Error bounds on the quadrupole moment Θ_zz of AsO⁺

AsO⁺ has a bond of 1.57 Å, with z pointing from As to O. Ĥ is the Coulomb Hamiltonian of 10 electrons (30 more are frozen) in 8 orbitals: 8σ² 9σ² 10σ² 4π⁴ of Hartree–Fock (RHF) in cc-pVTZ, and the 3 virtual combinations closest to the STO-3G space. Its rounded integrals define a finite-basis problem, not the continuum one. Energies are in mEh, with totals counted from E(RHF) = −2308.790 Eh. The Fock levels are 8σ −1612 (76% on O), 9σ −1027 (59% on As), 10σ −810 (51% on As), 4π −795 (75% on O), 5π −222 (76% on As) and 11σ 115 (67% on As). Percentages are uncertified weights of orbitals on atoms and, below, of vectors in excitations i → a of the RHF determinant (only the largest are listed).

ψ is the lowest of 328 ¹A₁ states (in C₂v), and A is the quadrupole moment Θ_zz, ½Σq(3z² − r²) over all charges q, about the centre of nuclear charge (in ea₀²). Operators are projected on these states. Enclose ⟨A⟩ in ψ from the means E, a and standard deviations σ, Δ of Ĥ, A in trial states φ: configuration interaction truncated by excitation rank. A sharp floor under the second level may be used. Bounds are rounded outwards. Widths are taken from the printed bounds; other table entries, intermediate steps and diagnostics use unrounded values.

As an exception, ratios quoted in the text come from the printed numbers. Bounds on sin θ are rounded up, and the worst-case cos θ down.

The one-electron matrix of A has the rounded eigenvalues −9.1, −5.06 (×2), −3.56, −2.67, 0.81 (×2), 0.89, and the nuclei and frozen electrons add 35.86. Filling the unrounded ones from either end with 5 pairs gives A₋ = −15.1 ≤ A ≤ A₊ = 28.5. Shell by shell, RHF gives 35.860 (nuclei and frozen electrons) − 2×3.838 (8σ) − 2×3.563 (9σ) − 2×4.945 (10σ) − 4×3.365 (4π) ≈ −2.29. The determinant's Δ² = 4×2.66² (4π → 5π) + 2×2.64² (9σ → 11σ) + 2×0.534² (10σ → 11σ) + 2×0.501² (8σ → 11σ) ≈ 6.58², and its σ² = 409² is 35% 4π² → 5π², 26% 10σ 4π → 5π 11σ and 13% 8σ 4π → 5π 11σ. The second ¹A₁ level (89% 4π → 5π), rounded down, is β = 106. A verified Cholesky factorization of Ĥ − β plus a rank-one term proves that only ψ lies below it (this step needs the whole matrix, and is not timed below).

Write ψ = φ cos θ + χ sin θ, with χ ⊥ φ. Any admixture of levels above β adds to the spread of φ's energy, so (Temple, Eckart) tan θ ≤ σ/(β − E), which for CISD is 189.3/(106 + 107.7): at worst, sin θ = 0.664 and cos θ = 0.7477. If B ⪰ 0 has mean b in φ, Cauchy–Schwarz gives ⟨B⟩ ≥ ⟨ψ|B|φ⟩²/b ≥ (b cos θ − Δ sin θ)²/b for a positive bracket (Weinhold). Here a = −0.99 and Δ = 5.522. For B = A + 15.1 the bracket is 14.11×0.7477 − 5.522×0.664 = 6.88, so ⟨A⟩ ≥ −15.1 + 6.88²/14.11 ≈ −11.8. For B = 28.5 − A the bracket is 29.49×0.7477 − 5.522×0.664 = 18.38, so ⟨A⟩ ≤ 28.5 − 18.38²/29.49 ≈ 17.1.

The same steps for each trial state, with the milliseconds taken to find it, give:
φ | dimension | ms | E | σ | a | Δ | sin θ ≤ | lower | upper
RHF | 1 | <0.1 | 0.0 | 409 | −2.29 | 6.58 | 0.968 | A₋ | A₊
CISD | 44 | 0.4 | −107.7 | 189 | −0.99 | 5.52 | 0.664 | −11.8 | 17.1
CISDT | 127 | 1 | −116.1 | 108 | −1.36 | 5.29 | 0.437 | −7.8 | 8.3
CISDTQ | 251 | 3 | −120.4 | 65.3 | −1.17 | 5.25 | 0.278 | −4.9 | 3.9
CISDTQ5 | 309 | 5 | −121.7 | 12.3 | −1.16 | 5.21 | 0.0540 | −1.8 | −0.5

The RHF value, −2.29, is first excluded by CISDTQ5, and that proves that correlation in this space raises ⟨A⟩ by 0.4 to 1.8 ea₀². ⟨A⟩ is negative, as CISDTQ5 is the first to prove. The width at CISDTQ5 is 116% of 1.12, the distance from RHF's −2.29 to the uncertified true −1.17.

Diagonalization (uncertified) gives E₀ = −121.73 and ⟨A⟩ = −1.166, and locates the slack. For some of the trial states, the table compares the bound on sin θ that an exact E₀ would allow with the true value, and then shows what the error χ is made of and how much it changes ⟨A⟩:
φ | E − E₀ | Eckart's √((E − E₀)/(β − E₀)) | true sin θ | χ | unsigned cosine of χ and (A − a)φ | linear term, sin 2θ ⟨χ, Aφ⟩ | ⟨A⟩ − a
CISD | 14 | 0.25 | 0.091 | 46% triples | 0.21 | −0.21 | −0.17
CISDT | 5.6 | 0.16 | 0.059 | 70% quadruples | 0.30 | 0.19 | 0.20
CISDTQ | 1.4 | 0.078 | 0.024 | 81% 5-fold excitations | 0.022 | 0.0057 | 0.0087
CISDTQ5 | 0.044 | 0.014 | 0.0038 | 93% 6-fold excitations | 0.038 | −0.0015 | −0.0014

At CISDT, the bound on sin θ is 7.4 times the truth: it allows for an error only 228 above E₀, while the root-mean-square excitation is 1820.

With CISDTQ5's sin θ ≤ 0.0540, other observables are bounded too:
observable | range | RHF | a | Δ | lower | upper
dipole moment μ_z, Σqz over all charges q, about the centre of nuclear charge (in D) | [−20.2, 32.6] | −3.8 | −2.9 | 5.40 | −3.5 | −2.1
spatial extent, Σr² over the 10 active electrons, about the centre of nuclear charge (in a₀²) | [51.4, 75.1] | 67.08 | 66.72 | 2.61 | 66.39 | 67.02

Varying As–O, with new orbitals, CISDTQ5 gives:
As–O | β − E | σ | sin θ ≤ | range | a | Δ | lower | upper
1.40 Å | 300 | 7.76 | 0.0259 | [−13.1, 23.7] | −1.65 | 4.68 | −1.90 | −1.39
1.57 Å | 228 | 12.3 | 0.0540 | [−15.1, 28.5] | −1.2 | 5.21 | −1.8 | −0.5
1.80 Å | 152 | 23.3 | 0.152 | [−18.2, 35.9] | −0.5 | 6.00 | −2.7 | 2.2
2.10 Å | 80 | 30.9 | 0.361 | [−23.4, 46.9] | 0.2 | 6.96 | −7.3 | 10.9
2.50 Å | 21 | 6.24 | 0.281 | [−32.5, 64.1] | 1.0 | 7.43 | −5.5 | 10.0